N-representability conditions along a potential curve: starting from two N–O σ bonds and one lone pair of the molecule H₄N₂O (SMILES NON) with its N1–O–N3 angle at 100°

We compare three geometries.
A. The molecule H₄N₂O (SMILES NON, with its heavy atoms numbered from the left), with its N1–O–N3 angle set to 100°. Bond lengths in Å: N1–O 1.39; O–N3 1.44.
B. The molecule H₄N₂O, with its N1–O–N3 angle set to 120°. Bond lengths in Å: N1–O 1.39; O–N3 1.44.
C. The molecule H₄N₂O, with its N1–O–N3 angle set to 140°. Bond lengths in Å: N1–O 1.39; O–N3 1.44.

We keep 6 electrons in 5 atom-centred combinations of RHF/6-31G* orbitals, and freeze the other 20. They are 1 = sp(N1→O), 2 = sp(O→N1), 3 = sp(O→N3), 4 = sp(N3→O), 5 = p(O).

H = Σ h_pq E_pq + ½ Σ (pq|rs)(E_pq E_rs − δ_qr E_ps), where E_pq = a_p†a_q + b_p†b_q, and a and b annihilate up and down electrons. Our bounds are for this finite model, defined by these rounded integrals, with h_pq = h_qp, (pq|rs) = (qp|rs) = (rs|pq) and all others zero. Repulsion integrals under 5 were replaced by their mean field. All energies are in millihartree. H leaves out the nuclear repulsion and the frozen electrons' energy, which change with the geometry, so only the gaps can be compared between geometries. Each integral is given at A/B/C.
h11 = −2664/−2629/−2564, h22 = −4091/−4103/−4122, h33 = −4024/−4037/−4055, h44 = −2604/−2567/−2515, h55 = −3716/−3705/−3676, h12 = −476/−477/−467, h13 = −88/−58/−41, h14 = −47/−39/−22, h23 = −211/−190/−191, h24 = −96/−70/−57, h34 = −415/−422/−407
(11|11) = 882/875/868, (11|22) = 538/539/538, (11|33) = 416/408/395, (11|44) = 289/265/248, (11|55) = 418/416/413, (22|22) = 1017/1032/1047, (22|33) = 824/823/813, (22|44) = 403/395/383, (22|55) = 777/778/777, (33|33) = 985/1002/1020, (33|44) = 507/512/515, (33|55) = 769/770/769, (44|44) = 854/851/846, (44|55) = 400/400/399, (55|55) = 788/786/780
(12|12) = 16/16/15, (15|15) = 5/5/5, (23|23) = 75/75/73, (25|25) = 68/72/77, (34|34) = 15/15/15, (35|35) = 61/64/69
(11|12) = 22/18/12, (11|13) = −6/−14/−21, (11|14) = −8/−9/−11, (11|23) = 21/10/0, (11|24) = 10/12/16, (11|34) = 0/0/−6, (22|12) = 14/14/13, (22|13) = 8/8/8, (22|14) = 0/0/−6, (22|23) = 33/24/13, (22|24) = 12/19/29, (22|34) = −10/−12/−15, (33|12) = −9/−11/−12, (33|13) = 13/19/29, (33|14) = 0/0/−5, (33|23) = 35/27/20, (33|24) = 9/10/10, (33|34) = 11/10/9, (44|13) = 9/11/15, (44|14) = 0/−5/−7, (44|23) = 26/16/7, (44|24) = −5/−12/−19, (44|34) = 18/17/12, (55|13) = 9/12/16, (55|14) = 0/0/−5, (55|23) = 9/0/0, (55|24) = 9/12/16, (55|34) = 0/0/−5
(12|23) = 7/6/0, (15|25) = 0/0/5, (23|34) = 8/7/6, (25|35) = 21/24/29

We want one set of conditions that bounds the energy E of the lowest singlet well at all three geometries. Which are needed where? The variational 2-RDM (two-electron reduced density matrix) lower bound, or bootstrap, is a semidefinite program. Its unknowns are the one- and two-body moments (expectation values), and it minimizes ⟨H⟩ under conditions that the true state meets. The moments that it finds, the minimizer, need not be those of any state. They can be taken real, and averaged over spin rotations and the changes of orbitals' signs that leave H unchanged. We start with the sum rules ⟨N⟩ = 6, ⟨E_pq N⟩ = 6⟨E_pq⟩ and ⟨S²⟩ = 0, and with ⟨O†O⟩ ≥ 0 for every O that removes two electrons (the P condition), adds two (Q) or moves one (G). At each step we try further conditions, going on to larger ones, up to a limit, if none gains much. We shortlist them by their results, and from that list keep the cheapest that lowers the largest gap at least two thirds as much as the best.

For orbital 1, say, α1 = a1†a1, β1 = b1†b1, α1′ = 1 − α1, n1 = E11, m1 = 2 − n1, q1 = n1 − 1, S1 is its spin, and z1 and s1 project on zero and single occupation. Numbers are computed in floating point unless they are called proved. Proved bounds are rounded outwards. Unproved energies and gains can be off by 1 in their last digit, as we round them so that they add up. Working uses the printed numbers, an expectation value given without working uses the unrounded moments, and a 0 may be a small number rounded.

The upper bounds come from trial states. Their main configurations are given as the number of electrons in each orbital, with their weights rounded down.
At A, the lowest singlet eigenvector is at −13892.884, with 11112 35.6%, 02112 17.2%, 11202 15.0%, 11022 7.8%, 20112 7.7%, 02202 5.7%.
At B, the lowest singlet eigenvector is at −13904.150, with 11112 34.9%, 02112 17.2%, 11202 15.5%, 20112 7.5%, 11022 7.4%, 02202 6.1%.
At C, the lowest singlet eigenvector is at −13878.015, with 11112 33.4%, 02112 18.0%, 11202 16.6%, 02202 7.1%, 20112 6.6%, 11022 6.5%.

Step 1. P, Q and G leave gaps of 1.714, 1.442 and 1.113.

We look at A. We show a few of the moments, rounded, in units of 10⁻⁴. We mostly pick ones that differ a lot from the trial state's, or that a test below depends on.
moment | meaning | trial state | minimizer
S1·S2 | spin correlation of sp(N1→O) and sp(O→N1) | −4388 | −4413
S1·S3 | spin correlation of sp(N1→O) and sp(O→N3) | −130 | −198
S1·S4 | spin correlation of sp(N1→O) and sp(N3→O) | 111 | 181
S2·S3 | spin correlation of sp(O→N1) and sp(O→N3) | 119 | 192
S2·S4 | spin correlation of sp(O→N1) and sp(N3→O) | −129 | −197
E25² | a pair from p(O) to sp(O→N1) | −137 | −183
E35² | a pair from p(O) to sp(O→N3) | −129 | −169
Against the trial state, the minimizer changes the terms of H that move no electrons by −3.49. Among the others, it saves most on moving a pair from p(O) to sp(O→N1) (−0.32), then a pair from p(O) to sp(O→N3) (−0.25).

To find the numbered tests, we scan thousands of simple inequalities at the minimizer, and pick a few that it breaks, favouring short ones with a large estimated gain.

Erdahl's T1 condition is ⟨O†O + OO†⟩ ≥ 0 for any sum O of products of three annihilators. The three-body terms cancel.
(1) This tests the amplitude for moving an electron from sp(N1→O) to sp(O→N3) with the T1 operators u = b2a3a4, v = a1a2b4 and w = a2b3a4, writing (u,v) for ⟨u†v + vu†⟩.
(u,u) = ⟨β2α3α4 + β2′α3′α4′⟩ = ⟨¼ + ¼ q2q3 + ¼ q2q4 + ¼ q3q4 − ⅓ S2·S3 − ⅓ S2·S4 + ⅓ S3·S4⟩ = 8
(v,v) = ⟨α1α2β4 + α1′α2′β4′⟩ = ⟨¼ + ¼ q1q2 + ¼ q1q4 + ¼ q2q4 + ⅓ S1·S2 − ⅓ S1·S4 − ⅓ S2·S4⟩ = 13
(w,w) = ⟨α2β3α4 + α2′β3′α4′⟩ = ⟨¼ + ¼ q2q3 + ¼ q2q4 + ¼ q3q4 − ⅓ S2·S3 + ⅓ S2·S4 − ⅓ S3·S4⟩ = 2922
(u,v) = 0
(u,w) = ⟨−a2†b3†b2a3⟩ = ⟨⅔ S2·S3⟩ = 128
(v,w) = ⟨a4†b3†b4a1⟩ = ⟨⅙ E31 + ⅙ E31q4 + ⅓ E41E34⟩ = −133
For O = 14u − 10v − w, (O,O) = 196(8) + 100(13) + 2922 − 280(0) − 28(128) + 20(−133) = −454, which is impossible. The trial state gives 1095.

T2 is like T1, but for products of a creator followed by two annihilators.
(2) This tests the amplitude for moving an electron from sp(N1→O) to sp(O→N3) with the T2 operators u = b2†a1a2, v = b4†a3a4 and w = b4†a1a4.
(u,u) = ⟨α1α2β2′ + α1′α2′β2⟩ = ⟨½ s2 + ⅔ S1·S2⟩ = ½(5891) + ⅔(−4413) = 3.5
(v,v) = ⟨α3α4β4′ + α3′α4′β4⟩ = ⟨½ s4 + ⅔ S3·S4⟩ = ½(6113) + ⅔(−4568) ≈ 11.2
(w,w) = ⟨α1α4β4′ + α1′α4′β4⟩ = ⟨½ s4 + ⅔ S1·S4⟩ = ½(6113) + ⅔(181) ≈ 3177
(u,v) = 0
(u,w) = ⟨−a2†b4†b2a4⟩ = ⟨⅔ S2·S4⟩ = ⅔(−197) ≈ −131
(v,w) = ⟨a3†a1α4 − a3†a1β4⟩ = ⟨−⅙ E31 − ⅙ E31q4 − ⅓ E41E34⟩ = −⅙(−74) − ⅙(142) − ⅓(−432) ≈ 133
For O = 17u − 9v + w, (O,O) = 289(3.5) + 81(11.2) + 3177 − 306(0) + 34(−131) − 18(133) ≈ −1752, which is impossible. The trial state gives 618. Mixing in 1752/2370 ≈ 74% of the trial state would repair it, so alone it can close at most that much of the gap.

We look at B.
moment | meaning | trial state | minimizer
S1·S2 | spin correlation of sp(N1→O) and sp(O→N1) | −4350 | −4368
S1·S4 | spin correlation of sp(N1→O) and sp(N3→O) | 51 | 121
S2·S3 | spin correlation of sp(O→N1) and sp(O→N3) | 73 | 144
E25² | a pair from p(O) to sp(O→N1) | −140 | −188
E35² | a pair from p(O) to sp(O→N3) | −124 | −169
Against the trial state, the minimizer changes the terms of H that move no electrons by −2.84. Among the others, it saves most on moving a pair from p(O) to sp(O→N1) (−0.35), then a pair from p(O) to sp(O→N3) (−0.29).

(3) This tests the amplitude for moving an electron from sp(N1→O) to sp(O→N3) with the T2 operators u = b2†a1a2, v = b2†a2a3 and w = b3†a1a3.
(u,u) = ⟨α1α2β2′ + α1′α2′β2⟩ = ⟨½ s2 + ⅔ S1·S2⟩ = ½(5846) + ⅔(−4368) = 11
(v,v) = ⟨α2β2′α3 + α2′β2α3′⟩ = ⟨½ s2 + ⅔ S2·S3⟩ = ½(5846) + ⅔(144) = 3019
(w,w) = ⟨α1α3β3′ + α1′α3′β3⟩ = ⟨½ s3 + ⅔ S1·S3⟩ = ½(6018) + ⅔(−161) ≈ 2902
(u,v) = ⟨−a3†a1α2 + a3†a1β2⟩ = ⟨⅙ E31 + ⅙ E31q2 + ⅓ E21E32⟩ = ⅙(−189) + ⅙(−444) + ⅓(854) ≈ 179
(u,w) = ⟨−a2†b3†b2a3⟩ = ⟨⅔ S2·S3⟩ = ⅔(144) = 96
(v,w) = ⟨−a2†b3†b2a1⟩ = ⟨−⅙ E31 − ⅙ E31q2 − ⅓ E21E32⟩ = −⅙(−189) − ⅙(−444) − ⅓(854) ≈ −179
For O = 20u − v − w, (O,O) = 400(11) + 3019 + 2902 − 40(179) − 40(96) + 2(−179) = −1037, which is impossible. The trial state gives 1846.

We look at C.
moment | meaning | trial state | minimizer
S1·S2 | spin correlation of sp(N1→O) and sp(O→N1) | −4256 | −4270
S1·S4 | spin correlation of sp(N1→O) and sp(N3→O) | −27 | 14
S2·S3 | spin correlation of sp(O→N1) and sp(O→N3) | 11 | 49
E25² | a pair from p(O) to sp(O→N1) | −107 | −148
E31q2 | an electron from sp(N1→O) to sp(O→N3), times excess electrons in sp(O→N1) | −656 | −636
Against the trial state, the minimizer changes the terms of H that move no electrons by −1.82. Among the others, it saves most on moving a pair from p(O) to sp(O→N1) (−0.31), then a pair from p(O) to sp(O→N3) (−0.25), then a pair from sp(O→N1) to sp(O→N3) (−0.25).

(4) This tests the amplitude for moving an electron from sp(N1→O) to sp(O→N3) with the T2 operators u = b2†a1a2, v = b1†a1a2 and w = b1†a1a3.
(u,u) = ⟨α1α2β2′ + α1′α2′β2⟩ = ⟨½ s2 + ⅔ S1·S2⟩ = ½(5743) + ⅔(−4270) ≈ 24.8
(v,v) = ⟨α1β1′α2 + α1′β1α2′⟩ = ⟨½ s1 + ⅔ S1·S2⟩ = ½(5796) + ⅔(−4270) ≈ 51
(w,w) = ⟨α1β1′α3 + α1′β1α3′⟩ = ⟨½ s1 + ⅔ S1·S3⟩ = ½(5796) + ⅔(−91) ≈ 2837
(u,v) = ⟨b2†b1 − b2†b1α1 − b2†b1α2⟩ = ⟨−½ E21n2 + ½ E21m1⟩ = −½(5836) + ½(5820) = −8
(u,w) = ⟨−a3†b2†b1a2⟩ = ⟨−⅙ E31 − ⅙ E31q2 − ⅓ E21E32⟩ = −⅙(−364) − ⅙(−636) − ⅓(1309) ≈ −270
(v,w) = ⟨a3†a2α1 − a3†a2β1⟩ = ⟨−⅙ E32 − ⅙ E32q1 − ⅓ E12E31⟩ = −⅙(1193) − ⅙(−76) − ⅓(−916) ≈ 119
For O = 10u − v + w, (O,O) = 100(24.8) + 51 + 2837 − 20(−8) + 20(−270) − 2(119) = −110, which is impossible. The trial state gives 94.

T2′ extends T2 by letting each of its two squares add its own single annihilators, on any of the same orbitals, to O. Braces limit O to some orbitals. Three sets in braces give the orbitals for each of O's three factors. We can ask that a few orbitals have a positive reduced density matrix, with only the electron numbers and spins that the other orbitals can complete. Its higher moments are new unknowns, shared with any other condition on those orbitals.
A condition's cost is its number of Lagrange multipliers: one for an equation or inequality, and r(r + 1)/2 for each spin block with r rows, which makes 1000 for P, Q and G. Its gain is the rise in the bound when we add it and solve again.
To search for good orbitals for a type of condition, we estimate the gains of many choices at one geometry, solve with up to three of the most promising, and list the best at that geometry. Other candidates may just take the orbitals of a numbered test. In all we solve with 21 conditions, and list 12.
condition | cost | gain at A | gain at B | gain at C | largest gap
(2) alone | 1 | 0.174 | 0.000 | 0.000 | 1.540
(1) with any coefficients | 6 | 0.010 | 0.000 | 0.000 | 1.704
(2) with any coefficients | 6 | 0.177 | 0.034 | 0.000 | 1.537
(3) with any coefficients | 6 | 0.146 | 0.108 | 0.040 | 1.568
T1 on {2,3,4} | 37 | 0.035 | 0.033 | 0.008 | 1.679
T2 on {2,5} | 39 | 0.001 | 0.000 | 0.000 | 1.713
(3) for every choice of orbitals | 60 | 0.045 | 0.026 | 0.000 | 1.669
(4) for every choice of orbitals | 60 | 0.000 | 0.000 | 0.026 | 1.714
density matrix of {1,2,3} | 91 | 0.938 | 0.754 | 0.477 | 0.776
(1) for every choice of orbitals | 120 | 0.010 | 0.000 | 0.000 | 1.704
T1 on {2,4}{1,2,3}{1,3,4} | 181 | 0.588 | 0.450 | 0.288 | 1.126
T2′ on {2,3,4}†{3}{2,4} | 192 | 0.097 | 0.122 | 0.125 | 1.617
We keep the density matrix of {1,2,3}, and the gaps become 0.776, 0.688 and 0.636.

Step 2. The largest gap is at A. The unit is now 10⁻⁵.
moment | meaning | trial state | minimizer
z5 | p(O) empty | 79 | 116
S1·S4 | spin correlation of sp(N1→O) and sp(N3→O) | 1105 | 1275
S2·S4 | spin correlation of sp(O→N1) and sp(N3→O) | −1288 | −1446
S3·S5 | spin correlation of sp(O→N3) and p(O) | 0 | 17
E35² | a pair from p(O) to sp(O→N3) | −1291 | −1660

(5) An odd number of electrons in sp(O→N3) leaves a net spin. With Y = q3 and T = S3 − 2 S5, Y + 2Tz is odd, so its square is at least 1, and averaging over rotations gives 3Y² + 4T² ≥ 3.
⟨Y²⟩ = ⟨1 − s3⟩ = 100000 − 60848 = 39152
⟨T²⟩ = ⟨¾ s3 + 3 s5 − 4 S3·S5⟩ = ¾(60848) + 3(10) − 4(17) = 45598
⟨3Y² + 4T² − 3⟩ = 3(39152) + 4(45598) − 300000 = −152, which is impossible. The trial state gives 0.

(6) W = S1·S5 − 3 S3·S5 vanishes unless p(O) has an unpaired electron. If only orbital 1 has one too, W ≥ −¾, and if only 3 has, W ≥ −¾. If both have, W is −½ in the quartet and ½ ± ½√13 in the doublets. So, rounding down, W ≥ −(11/8) s5.
⟨(11/8) s5 + S1·S5 − 3 S3·S5⟩ = (11/8)(10) + (−14) − 3(17) ≈ −51, which is impossible. The trial state gives 0.

We solve with 14 conditions, and list 7.
condition | cost | gain at A | gain at B | gain at C | largest gap
(6) alone | 1 | 0.037 | 0.032 | 0.023 | 0.739
(5) for every choice of orbitals | 20 | 0.018 | 0.028 | 0.020 | 0.758
T1 on {1,2,4} | 37 | 0.001 | 0.006 | 0.006 | 0.775
T1 on {1,4}{1,4}{2,3,4} | 58 | 0.084 | 0.066 | 0.025 | 0.692
density matrix of {1,3,4} | 91 | 0.394 | 0.393 | 0.372 | 0.382
density matrix of {2,3,4} | 91 | 0.390 | 0.399 | 0.385 | 0.386
T1 on {2,3}{1,2,4}{1,3,4} | 181 | 0.158 | 0.166 | 0.192 | 0.618
We keep the density matrix of {1,3,4}, and the gaps become 0.382, 0.295 and 0.264.

Step 3. The largest gap is at A.
moment | meaning | trial state | minimizer
m5 | holes in p(O) | 158 | 216
z5 | p(O) empty | 79 | 107
S2·S5 | spin correlation of sp(O→N1) and p(O) | 0 | 5
E42 | an electron from sp(O→N1) to sp(N3→O) | 384 | 527
E45E51 | electrons from p(O) to sp(N3→O) and from sp(N1→O) to p(O) | 33 | 0

(7) This tests the amplitude for moving an electron from sp(N1→O) to sp(N3→O) with the T2′ operators u = b5†b1a5, v = α5′a4 and w = β5′a4.
(u,u) = ⟨β1α5β5′ + β1′α5′β5⟩ = ⟨½ m5 − z5 − ⅔ S1·S5⟩ = ½(216) − 107 − ⅔(0) = 1
(v,v) = ⟨α4α5′ + α4′α5′⟩ = ⟨½ m5⟩ = ½(216) = 108
(w,w) = ⟨α4β5′ + α4′β5′⟩ = ⟨½ m5⟩ = ½(216) = 108
(u,v) = ⟨a4†b5†b1a5⟩ = ⟨−⅙ E41m5 + ⅓ E45E51⟩ = −⅙(61) + ⅓(0) ≈ −10.2
(u,w) = ⟨−a4†b5†b1a5⟩ = ⟨⅙ E41m5 − ⅓ E45E51⟩ = ⅙(61) − ⅓(0) ≈ 10.2
(v,w) = ⟨α5′β5′⟩ = ⟨z5⟩ = 107
For O = u + v − w, (O,O) = 1 + 108 + 108 + 2(−10.2) − 2(10.2) − 2(107) ≈ −38, which is impossible. The trial state gives 0.

(8) The spin of sp(O→N1) can couple to p(O) only while that holds one electron, and S2·S5 is −¾ in a singlet and ¼ in a triplet. So S2·S5 ≤ ¼ s5.
⟨¼ s5 − S2·S5⟩ = ¼(2) − 5 = −4.5, which is impossible. The trial state gives 0.

We solve with 10 conditions, and list 7.
condition | cost | gain at A | gain at B | gain at C | largest gap
(8) alone | 1 | 0.005 | 0.004 | 0.005 | 0.377
(8) for every choice of orbitals | 20 | 0.006 | 0.007 | 0.011 | 0.376
T1 on {1,2,3} | 37 | 0.000 | 0.000 | 0.000 | 0.382
(7) for every choice of orbitals | 60 | 0.021 | 0.044 | 0.058 | 0.361
density matrix of {2,3,4} | 91 | 0.135 | 0.130 | 0.128 | 0.247
density matrix of {1,4,5} | 91 | 0.019 | 0.015 | 0.014 | 0.363
T2′ on {2,3,4}†{3}{2,4} | 192 | 0.000 | 0.004 | 0.019 | 0.382
We keep the density matrix of {2,3,4}, and the gaps become 0.247, 0.165 and 0.136.

Step 4. The largest gap is at A.
moment | meaning | trial state | minimizer
m5 | holes in p(O) | 158 | 207
z5 | p(O) empty | 79 | 102
S4·S5 | spin correlation of sp(N3→O) and p(O) | 0 | −11
E41 | an electron from sp(N1→O) to sp(N3→O) | −3932 | −3831
E35² | a pair from p(O) to sp(O→N3) | −1291 | −1524

(9) An odd number of electrons in sp(N3→O) leaves a net spin. With Y = q4 and T = S4 + 2 S5, Y + 2Tz is odd, so 3Y² + 4T² ≥ 3.
⟨Y²⟩ = ⟨1 − s4⟩ = 100000 − 60841 = 39159
⟨T²⟩ = ⟨¾ s4 + 3 s5 + 4 S4·S5⟩ = ¾(60841) + 3(3) + 4(−11) ≈ 45596
⟨3Y² + 4T² − 3⟩ = 3(39159) + 4(45596) − 300000 = −139, which is impossible. The trial state gives 0.

(10) The spin of p(O) can't pair fully with sp(O→N3) and sp(N3→O) at once. They have spin j ≤ 1, and its product with a spin ½ is at least −(j + 1)/2. So S5·(S3 + S4) ≥ −s5.
⟨s5 + S3·S5 + S4·S5⟩ = 3 + (−2) + (−11) = −10, which is impossible. The trial state gives 0.

Doublet or quartet limits O to that spin.
We solve with 21 conditions, and list 12.
condition | cost | gain at A | gain at B | gain at C | largest gap
(9) alone | 1 | 0.011 | 0.008 | 0.007 | 0.236
(10) alone | 1 | 0.014 | 0.004 | 0.001 | 0.233
density matrix of {4,5} | 15 | 0.011 | 0.008 | 0.007 | 0.236
T1 on {1,2,3} | 37 | 0.000 | 0.000 | 0.000 | 0.247
T2 on {4,5} | 39 | 0.011 | 0.008 | 0.007 | 0.236
T1 on {4}{1,3}{1,2,3,4} | 61 | 0.005 | 0.000 | 0.000 | 0.242
density matrix of {2,3,5} | 91 | 0.072 | 0.039 | 0.026 | 0.175
density matrix of {3,4,5} | 91 | 0.022 | 0.017 | 0.014 | 0.225
T2′ on {5}†{5}{1,3,4} | 111 | 0.051 | 0.040 | 0.037 | 0.196
quartet T2 on {2,3,4}†{1,3,4}{2,3,4} | 171 | 0.133 | 0.077 | 0.059 | 0.114
T1 on {1,2,3,4} | 220 | 0.077 | 0.041 | 0.027 | 0.170
density matrix of {1,2,3,4} | 475 | 0.231 | 0.151 | 0.123 | 0.016
We keep the density matrix of {1,2,3,4}, and the gaps become 0.016, 0.014 and 0.013.

The non-parallelity error, the largest gap less the smallest, has gone from 0.601 to 0.003. For comparison, P, Q and G would leave 0.321, 0.264 and 0.203 with all of T1 at a cost of 875, or 0.008, 0.003 and 0.002 with all of T2′ at a cost of 10455.

For the conditions that we kept, the Lagrange multipliers write H as a constant plus terms with nonnegative expectation values (a sum-of-squares certificate, too long to print). Rounding them and the trial states, checking in exact arithmetic and rounding the result outwards proves −13892.901 ≤ E(A) ≤ −13892.883, −13904.166 ≤ E(B) ≤ −13904.150 and −13878.028 ≤ E(C) ≤ −13878.014.
Evaluating the certificate in the trial state shows where the remaining gap at A is, rounded so as to add up: 0.009 in P, 0.002 in Q, 0.001 in G, 0.001 in the density matrix of {1,2,3}, 0.001 in the density matrix of {2,3,4} and 0.002 in the density matrix of {1,2,3,4}. The other condition has under 0.001.